Ising model on the bcc lattice, with J₁, J₂, J₃, W₁, W₂ and h

The infinite bcc lattice consists of the integer points (x, y, z) with all three coordinates even or all odd, with metric R² = x² + y² + z². Each site has a spin σ = ±1, and H = Σ J σᵢσⱼ + Σ W σᵢσⱼσₖ − Σ h σᵢ, counting each pair once, with couplings labelled by symmetry class. W₁ acts on every image of the triangle (0,0,0), (2,0,0), (1,1,1) (12 per site). W₂ acts on every image of the triangle (0,0,0), (2,2,0), (1,1,1) (12 per site).

class | R² | example | pairs per site
1 | 3 | (0,0,0) to (1,1,1) | 4
2 | 4 | (0,0,0) to (2,0,0) | 3
3 | 8 | (0,0,0) to (2,2,0) | 6

Bound the ground-state energy per site, E₀, for (J₁, J₂, J₃, W₁, W₂, h) = (8, 8, −3, 1, −3, 1), (4, −2, 2, −1, 1, 53), (12, 10, 5, 5, −1, 19), (3, 1, −1, 1, 1, 24) and (8, −5, 4, 2, 2, 123).

With spatial averages M = ⟨σ⟩, C = ⟨σᵢσⱼ⟩ and T = ⟨σᵢσⱼσₖ⟩, the energy per site is E = 4J₁C₁ + 3J₂C₂ + 6J₃C₃ + 12W₁T₁ + 12W₂T₂ − hM. An inequality that holds in every state of a small cluster can be averaged over all the cluster's symmetry images. That makes it a linear constraint on these moments in any configuration, periodic or not. Below, a, b, c, … are the values on a cluster's sites, in order, and brackets give the classes of their pairs. Each step adds a constraint that the last optimum violates, and minimizes E again. The steps were picked from a wider search, with the final certificate known.

For (8, 8, −3, 1, −3, 1), E = −M + 32C₁ + 24C₂ − 18C₃ + 12T₁ − 36T₂. Term by term, E ≥ −123 at the moments (M, C₁, C₂, C₃, T₁, T₂) = (1, −1, −1, 1, −1, 1).
On the pair a (0,0,0), b (2,0,0) [in class 2], L₁ = ⟨(1−a)(1−b)⟩ = 1 − 2M + C₂ ≥ 0. It was −2 at the last optimum; now linear programming gives E ≥ −122 at (0, −1, −1, 1, −1, 1).
On the triangle a (0,0,0), b (2,0,0), c (1,1,1) [ac, bc in class 1; ab in 2], ⟨(a+b+c)²⟩ = 3 + 4C₁ + 2C₂ ≥ 1, as the sum is odd, so L₂ = 1 + 2C₁ + C₂ ≥ 0. It was −2; now E ≥ −90 at (0, 0, −1, 1, −1, 1).
On (0,0,0), (2,2,0), (1,1,1) [ab in class 3; abc in T₂], ⟨(1−a)(1+b)(1+c) + (1+a)(1−b)(1+c)⟩ = 2 + 2M − 2C₃ − 2T₂, so L₃ = 1 + M − C₃ − T₂ ≥ 0. It was −1; now E ≥ −75 at (1, −1, 1, 1, −1, 1).
On (0,0,0), (1,1,1) [in class 1], L₄ = ⟨(1−a)(1−b)⟩ = 1 − 2M + C₁ ≥ 0. It was −2; now E ≥ −73 at (1/3, −1/3, −1/3, 1/3, −1, 1).
On (0,0,0), (2,2,0), (1,1,1) [ac, bc in 1; ab in 3; abc in T₂], L₅ = ⟨(1−a)(1−b)(1−c)⟩ = 1 − 3M + 2C₁ + C₃ − T₂ ≥ 0. It was −4/3; now E ≥ −72 at (0, 0, −1, 0, −1, 1).
On (0,0,0), (2,0,0), (1,1,1) [ac, bc in 1; ab in 2; abc in T₁], L₆ = ⟨(1+a)(1+b)(1+c)⟩ = 1 + 3M + 2C₁ + C₂ + T₁ ≥ 0. It was −1; now E ≥ −443/7 at (1/7, 1/7, −5/7, 1/7, −1, 1).
On the sites of L₆, L₇ = ⟨(1−a)(1−b)(1+c)⟩ = 1 − M − 2C₁ + C₂ + T₁ ≥ 0. It was −8/7; now E ≥ −61 at (1/3, −1/3, −1/3, 1, −1, 1/3).
On the tetrahedron a (0,0,0), b (2,0,0), c (1,−1,1), d (1,1,1), add these lines, whose means follow the arrows:
  a + b + c + d → 4M
  2(ac + ad + bc + bd) → 8C₁
  2(ab + cd) → 4C₂
  3(abc + abd + acd + bcd) → 12T₁
Over 2⁴ states the least sum is −4, so L₈ = 1 + M + 2C₁ + C₂ + 3T₁ ≥ 0. It was −8/3; now E ≥ −60 at (0, 0, −1, 0, 0, 1).
On the rhombus a (1,−1,−1), b (0,0,0), c (2,0,0), d (1,1,1), add:
  −(a + d) → −2M
  ab + ac + bd + cd → 4C₁
  2bc → 2C₂
  −(abc + bcd) → −2T₁
  −2(abd + acd) → −4T₂
Over 2⁴ states the least sum is −2, so L₉ = 1 − M + 2C₁ + C₂ − T₁ − 2T₂ ≥ 0. It was −2; now E ≥ −85/2 at (1/2, 0, 0, 1, −1/2, 1/2).
The certificate is E + 85/2 = (63/8)L₁ + 18L₃ + (1/2)L₄ + (3/16)L₇ + (111/16)L₈ + 9L₉, in which no term is negative. From above, a search of periodic cells suggests σ = −1 only where x + y + z ≡ 0 mod 4 (4-site cell, D0₃ order). Per cell 8 of 16, 6 of 12 and 0 of 24 pairs are antiparallel, which matches the optimum, so E₀ = −85/2.
Relative to the ordering energy (a uniformly random configuration’s energy minus this one’s), 85/2, the gap went 189%, 187%, 112%, 76%, 72%, 69%, 49%, 44%, 41%, 0, and dropping one constraint reopens it to 29% (L₃), 44% (L₈) or 41% (L₉). Dropping just L₁, L₄ or L₇ costs nothing. As C₁ = (1/4)L₁ − (3/8)L₇ + (1/8)L₈, any configuration within ε of E₀ has −2ε ≤ C₁ ≤ (2/63)ε.

For (4, −2, 2, −1, 1, 53), E = −53M + 16C₁ − 6C₂ + 12C₃ − 12T₁ + 12T₂. With L₁ to L₉, E ≥ −79 at (1, 1, 1, −1, 1, −1).
On (0,0,0), (2,2,0) [in class 3], L₁₀ = ⟨(1−a)(1−b)⟩ = 1 − 2M + C₃ ≥ 0. It was −2; now E ≥ −57 at (1/3, −1/3, 1, −1/3, 1, −1).
On (0,0,0), (2,0,0), (0,2,0) [ab, ac in 2; bc in 3], (b+c−a)² ≥ 1 gives L₁₁ = 1 − 2C₂ + C₃ ≥ 0. It was −4/3; now E ≥ −55 at (1, 1, 1, 1, 1, −1).
On the sites of L₃, ⟨(1−a)(1+b)(1−c) + (1+a)(1−b)(1−c)⟩ = 2 − 2M − 2C₃ + 2T₂, so L₁₂ = 1 − M − C₃ + T₂ ≥ 0. It was −2; now E ≥ −53 at (1/3, −1/3, 1/3, −1/3, 1, −1).
On the sites of L₆, L₁₃ = ⟨(1−a)(1−b)(1−c)⟩ = 1 − 3M + 2C₁ + C₂ − T₁ ≥ 0. It was −4/3; now E ≥ −127/3 at (1/3, 1/3, 1/3, −1/3, 1, −1).
On the sites of L₅, L₁₄ = ⟨(1−a)(1−b)(1+c)⟩ = 1 − M − 2C₁ + C₃ + T₂ ≥ 0. It was −4/3; now E ≥ −37 at (1/3, −1/3, 1/3, −1/3, −1/3, −1).
On the tetrahedron a (0,0,0), b (2,0,0), c (0,2,0), d (0,0,2) [ab, ac, ad in 2; bc, bd, cd in 3], ⟨(b+c+d−a−1)²⟩ = 5 − 4M − 6C₂ + 6C₃ ≥ 1, so L₁₅ = 2 − 2M − 3C₂ + 3C₃ ≥ 0. It was −2/3; now E ≥ −243/7 at (1/7, −1/7, 3/7, −1/7, 5/7, −1).
On the sites of L₉, add:
  −(a + d) → −2M
  −(ab + ac + bd + cd) → −4C₁
  2bc → 2C₂
  −(abc + bcd) → −2T₁
  2(abd + acd) → 4T₂
Over 2⁴ states the least sum is −2, so L₁₆ = 1 − M − 2C₁ + C₂ − T₁ + 2T₂ ≥ 0. It was −8/7; now E ≥ −164/5 at (2/5, −1/5, 1/5, −1/5, −2/5, −4/5).
On the centred tetrahedron a (0,0,0), b (2,2,0), c (1,1,1), d (2,0,2), e (0,2,2), add:
  2c − (a + b + d + e) → −2M
  −(ac + bc + cd + ce) → −4C₁
  ab + ad + ae + bd + be + de → 6C₃
  abc + acd + ace + bcd + bce + cde → 6T₂
Over 2⁵ states the least sum is −2, so L₁₇ = 1 − M − 2C₁ + 3C₃ + 3T₂ ≥ 0. It was −2; now E ≥ −161/5 at (3/5, 1/5, 7/15, 1/5, 1/15, −1/5).
The certificate is E + 161/5 = (37/5)L₁₂ + (52/5)L₁₃ + (1/2)L₁₄ + 6L₁₅ + (8/5)L₁₆ + (3/10)L₁₇. Take σ = −1 only where 2x + z ≡ 0 mod 5 (5-site cell). Per cell 8 of 20, 4 of 15 and 12 of 30 pairs are antiparallel, which matches the optimum, so E₀ = −161/5.
Relative to the ordering energy, 161/5, the gap went 145%, 77%, 71%, 65%, 31%, 15%, 7.8%, 1.9%, 0, and dropping one constraint reopens it to 7.1% (L₁₂), 35% (L₁₃), 7.5% (L₁₅), 3.6% (L₁₆) or 1.9% (L₁₇). Dropping just L₁₄ costs nothing. The simpler choice of σ = +1 everywhere has moments (1, 1, 1, 1, 1, 1), so the certificate's nonzero term is L₁₇ = 4, and it lies (3/10)·4 = 6/5 above the lower bound.

For (12, 10, 5, 5, −1, 19), E = −19M + 48C₁ + 30C₂ + 30C₃ + 60T₁ − 12T₂. With L₁ to L₁₇, E ≥ −509/9 at (−1/9, 2/9, −1/3, −1, −1/3, 7/9).
On the sites of L₁₁, (a+b+c)² ≥ 1 gives L₁₈ = 1 + 2C₂ + C₃ ≥ 0. It was −2/3; now E ≥ −569/11 at (−1/11, 3/11, −1/11, −9/11, −5/11, 1).
On the sites of L₁₇, add:
  −(a + b + d + e) − 2c → −6M
  ac + bc + cd + ce → 4C₁
  ab + ad + ae + bd + be + de → 6C₃
  −(abc + acd + ace + bcd + bce + cde) → −6T₂
Over 2⁵ states the least sum is −2, so L₁₉ = 1 − 3M + 2C₁ + 3C₃ − 3T₂ ≥ 0. It was −40/11; now E ≥ −270/7 at (2/7, 0, −3/7, −1/7, −2/7, −2/21).
On the octahedron a (1,1,−1), b (0,0,0), c (2,0,0), d (0,2,0), e (2,2,0), f (1,1,1), add:
  2(a + f) → 4M
  ab + ac + ad + ae + bf + cf + df + ef → 8C₁
  2(bc + bd + ce + de) → 8C₂
  2(be + cd) → 4C₃
  2(abf + acf + adf + aef) + abc + abd + ace + ade + bcf + bdf + cef + def → 16T₁
  abe + acd + bef + cdf → 4T₂
Over 2⁶ states the least sum is −4, so L₂₀ = 1 + M + 2C₁ + 2C₂ + C₃ + 4T₁ + T₂ ≥ 0. It was −20/21; now E ≥ −91/3 at (1/3, 0, −1/3, 1/3, −1/3, 1/3).
The certificate is E + 91/3 = (17/6)L₁ + (7/2)L₅ + (7/4)L₇ + (89/12)L₈ + (35/6)L₁₉ + 9L₂₀. Take σ = −1 only where x + y + z ≡ 0 mod 3 (3-site cell). Per cell 6 of 12, 6 of 9 and 6 of 18 pairs are antiparallel, which matches the optimum, so E₀ = −91/3.
Relative to the ordering energy, 91/3, the gap went 86%, 71%, 27%, 0, and dropping one constraint reopens it to 3.8% (L₅), 7.7% (L₇), 15% (L₈), 52% (L₁₉) or 27% (L₂₀). Dropping just L₁ costs nothing. As C₂ = −1/3 + (4/3)L₁ − L₅ − (1/2)L₇ + (1/6)L₈ + (1/3)L₁₉, any configuration within ε of E₀ has −1/3 − (2/7)ε ≤ C₂ ≤ −1/3 + (8/17)ε.

For (3, 1, −1, 1, 1, 24), E = −24M + 12C₁ + 3C₂ − 6C₃ + 12T₁ + 12T₂. With L₁ to L₂₀, E ≥ −951/41 at (23/41, 5/41, 25/41, 13/41, −33/41, −5/41).
On (0,0,0), (2,0,0), (1,1,1) [ab in class 2; abc in T₁], ⟨(1−a)(1+b)(1−c) + (1+a)(1−b)(1−c)⟩ = 2 − 2M − 2C₂ + 2T₁, so L₂₁ = 1 − M − C₂ + T₁ ≥ 0. It was −40/41; now E ≥ −363/17 at (9/17, 1/17, 1/17, 3/17, −7/17, −5/17).
On the sites of L₂₀, add:
  −(b + c + d + e) → −4M
  ab + ac + ad + ae + bf + cf + df + ef → 8C₁
  4(be + cd) → 8C₃
  3(abf + acf + adf + aef) + 2(abc + abd + ace + ade + bcf + bdf + cef + def) → 28T₁
Over 2⁶ states the least sum is −8, so L₂₂ = 2 − M + 2C₁ + 2C₃ + 7T₁ ≥ 0. It was −16/17; now E ≥ −709/35 at (19/105, −59/105, 19/35, 3/35, −13/105, −11/15).
On a (1,1,−1), b (0,0,0), c (2,0,0), d (0,2,0), e (1,−1,1), f (−1,1,1), g (1,1,1), k (0,0,2), add:
  −(c + d + k) − 3(b + g) → −9M
  2(ab + be + bf) + ac + ad + ce + df + ek + fk → 12C₁
  2(ag + bc + bd + bk + eg + fg) → 12C₂
  −(cd + ck + dk) → −3C₃
  2(abg + bcg + bdg + beg + bfg + bgk) + abc + abd + acg + adg + bce + bdf + bek + bfk + ceg + dfg + egk + fgk → 24T₁
  3(abe + abf + ace + adf + bef + efk) + cdg + cgk + dgk → 21T₂
Over 2⁸ states the least sum is −15, so L₂₃ = 5 − 3M + 4C₁ + 4C₂ − C₃ + 8T₁ + 7T₂ ≥ 0. It was −64/35; now E ≥ −39/2 at (1/4, −1/2, 1/2, 1/2, −1/4, −1/4).
The certificate is E + 39/2 = (57/8)L₄ + (3/16)L₈ + (27/4)L₁₂ + (3/16)L₂₁ + (3/4)L₂₂ + (3/4)L₂₃. Take σ = −1 only at (0,0,0), (2,0,0), (0,2,0), with periods (2,2,2), (2,−2,2), (−2,2,2) (8-site cell). Per cell 24 of 32, 6 of 24 and 12 of 48 pairs are antiparallel, which matches the optimum, so E₀ = −39/2.
Relative to the ordering energy, 39/2, the gap went 19%, 9.5%, 3.9%, 0, and dropping one constraint reopens it to 0.59% (L₈), 26% (L₁₂), 0.090% (L₂₁), 2.6% (L₂₂) or 3.9% (L₂₃). Dropping just L₄ costs nothing. The simpler choice of σ = −1 only where z ≡ 0 mod 3 (3-site cell, C11b order) has moments (1/3, −1/3, 5/9, 1/9, −1/9, −5/9), so the certificate's nonzero terms are L₈ = 8/9 and L₂₂ = 4/9, and it lies (3/16)·(8/9) + (3/4)·(4/9) = 1/2 above the lower bound.

For (8, −5, 4, 2, 2, 123), E = −123M + 32C₁ − 15C₂ + 24C₃ + 24T₁ + 24T₂. With L₁ to L₂₃, E ≥ −2810/37 at (21/37, 5/37, 5/37, 7/37, −11/37, −9/37).
On the octahedron a (1,1,−1), b (0,0,0), c (2,0,0), d (0,2,0), e (2,2,0), f (1,1,1) [ab, ac, ad, ae, bf, cf, df, ef in 1; af, bc, bd, ce, de in 2; be, cd in 3], ⟨(a+b+c+d+e+f−3)²⟩ = 15 − 36M + 16C₁ + 10C₂ + 4C₃ ≥ 1, so L₂₄ = 7 − 18M + 8C₁ + 5C₂ + 2C₃ ≥ 0. It was −40/37; now E ≥ −4712/63 at (29/63, −5/63, 61/189, 29/189, −41/189, −73/189).
On a (−1,−1,−1), b (1,1,−1), c (0,0,0), d (2,0,0), e (0,2,0), f (1,−1,1), g (−1,1,1), k (1,1,1), l (0,0,2), m (2,2,2), add:
  3(c + k) − 2(a + m) − 3(b + d + e + f + g + l) → −16M
  2ck − (bc + cf + cg + dk + ek + kl) − 2(ac + km) → −8C₁
  −(bk + cd + ce + cl + fk + gk) → −6C₂
  3(bf + bg + de + dl + el + fg) + 2(ab + af + ag + dm + em + lm) → 30C₃
  2(bcd + bce + bdk + bek + cdf + ceg + cfl + cgl + dfk + egk + fkl + gkl) + bck + cdk + cek + cfk + cgk + ckl → 30T₁
  2(abc + acf + acg + dkm + ekm + klm) + bcf + bcg + cfg + dek + dkl + ekl → 18T₂
Over 2¹⁰ states the least sum is −16, so L₂₅ = 8 − 8M − 4C₁ − 3C₂ + 15C₃ + 15T₁ + 9T₂ ≥ 0. It was −16/21; now E ≥ −149/2 at (1/2, 0, 1/3, 1/6, −1/6, −1/3).
The certificate is E + 149/2 = (311/8)L₄ + (65/32)L₁₂ + (37/6)L₁₇ + (583/32)L₂₁ + (7/8)L₂₄ + (37/96)L₂₅. Take σ = −1 only where 3x − z ≡ 0 mod 8 (4-site cell). Per cell 8 of 16, 4 of 12 and 10 of 24 pairs are antiparallel, which matches the optimum, so E₀ = −149/2.
Relative to the ordering energy, 149/2, the gap went 1.9%, 0.39%, 0, and dropping one constraint reopens it to 0.38% (L₁₂), 3.5% (L₁₇), 5.9% (L₂₁), 0.94% (L₂₄) or 0.39% (L₂₅). Dropping just L₄ costs nothing. The simpler choice of σ = −1 only where z ≡ 0 mod 3 (3-site cell, C11b order) has moments (1/3, −1/3, 5/9, 1/9, −1/9, −5/9), so the certificate's nonzero term is L₂₄ = 4/3, and it lies (7/8)·(4/3) = 7/6 above the lower bound.

The searches whose results were kept took 4 s.